A Landau-level droplet of seven bosons at L = 40 with Gaussian repulsion: bounds from smaller clusters

Seven bosons in the plane are restricted to one Landau level, with orbitals of angular momentum 0, 1, 2, … and total angular momentum L = 40, which leaves 6,430 states. A pair of relative angular momentum m (even) has the energy V_m = (1/2)^m, as for a Gaussian potential in the lowest level. Bound the least interaction energy E.

Bounds are rounded outwards (lower ones down, upper ones up), the certificate's constant down, and the first term of each S(x) up. Gaps come from the printed numbers.

The energy is Σ V_m n_m, where n_m ≥ 0 is the mean number of pairs with that m, so conditions on the n_m bound it from below. The m of the 21 pairs sum to 7/2 times the part of L that isn't in the centre of mass, so Σ m n_m ≤ 7·40/2 = 140, a mean m ≤ 20/3. The optimum, on the convex hull of V_m, is n₆ = 14 and n₈ = 7, with V₆ = 1/64 and V₈ = 1/256, so E ≥ 14·(1/64) + 7·(1/256) → 0.24.

The guiding-centre structure factor at wave number √x is a mean square. Averaged over directions, that says S(x) = 3.5 exp(x/2) + Σ n_m L_m(x) ≥ 0, with Laguerre's L_m. With the first term rounded up, that optimum has S(0.5) ≈ 4.5 + 14·(−0.504) + 7·(−0.498) ≈ −6.0. Imposing it at 19 points up to x = 5 gives 1.42, at n₂ ≈ 2.84, n₄ ≈ 11.47, n₁₂ ≈ 2.65 and n₁₄ ≈ 4.05 (rounded afterwards). The rounded certificate is V_m ≥ 0.3209 − 0.0267 m + 0.311 L_m(0.6) + 0.0171 L_m(1.2) for m = 0, 2, …, 40, so E ≥ 21·0.3209 − 0.0267·140 − 0.311·4.73 − 0.0171·6.38 ≥ 1.42.

Clusters give another bound. Let e_k(M) be the least energy of k particles with angular momentum M. Any k of the seven have the same energy per pair as the whole, and a mean internal M ≤ 40(k − 1)/6, so the lower convex hull of e_k over all M ≤ 40 bounds that energy. Only M near the mean are listed, but the hull also takes in the others, bounded by diagonalization or by the hull for k − 1.
k = 3, mean M ≤ 40/3: for M = 9 to 18, e₃ ≥ 0.2174, 0.2174, 0.2174, 0.0867, 0.0867, 0.0867, 0.0359, 0.0359, 0.0359, 0.0143. The hull rests on M = 12 and 15, so E ≥ (21/3)·[(5/9)·0.0867 + (4/9)·0.0359] ≥ 0.44.
k = 4, mean M ≤ 20: for M = 15 to 25, e₄ ≥ 0.6461, 0.4483, 0.4483, 0.425, 0.425, 0.244, 0.244, 0.2426, 0.2426, 0.1295, 0.1295. The hull rests on M = 20, so E ≥ (21/6)·0.244 ≥ 0.85.

From above, the best single configuration, in the orbitals 0² 8⁵ (exponents are occupations), has n₀, n₂, …, n₁₄ ≈ 3.04, 3.23, 6.31, 2.96, 0.83, 0.77, 0.85, 1.05 and, from all its unrounded n_m, E ≤ 4.30. Diagonalization gives 0.75, 4.70, 4.76, 3.26, 2.02, 1.33, 1.21, 1.12 and E ≤ 2.29.
bound | largest matrix | E ≥ | gap/2.29 | time
pairs | 1 | 0.24 | 90% | –
pairs and S(x) | 1 | 1.42 | 38% | 20 ms
k = 3 | 37 | 0.44 | 81% | 10 ms
k = 4 | 249 | 0.85 | 63% | 40 ms

For L = 37 to 42, the best of these methods, rerun at each L, put E in [1.71, 2.51], [1.61, 2.48], [1.51, 2.39], [1.42, 2.29], [1.33, 2.22], [1.23, 1.74].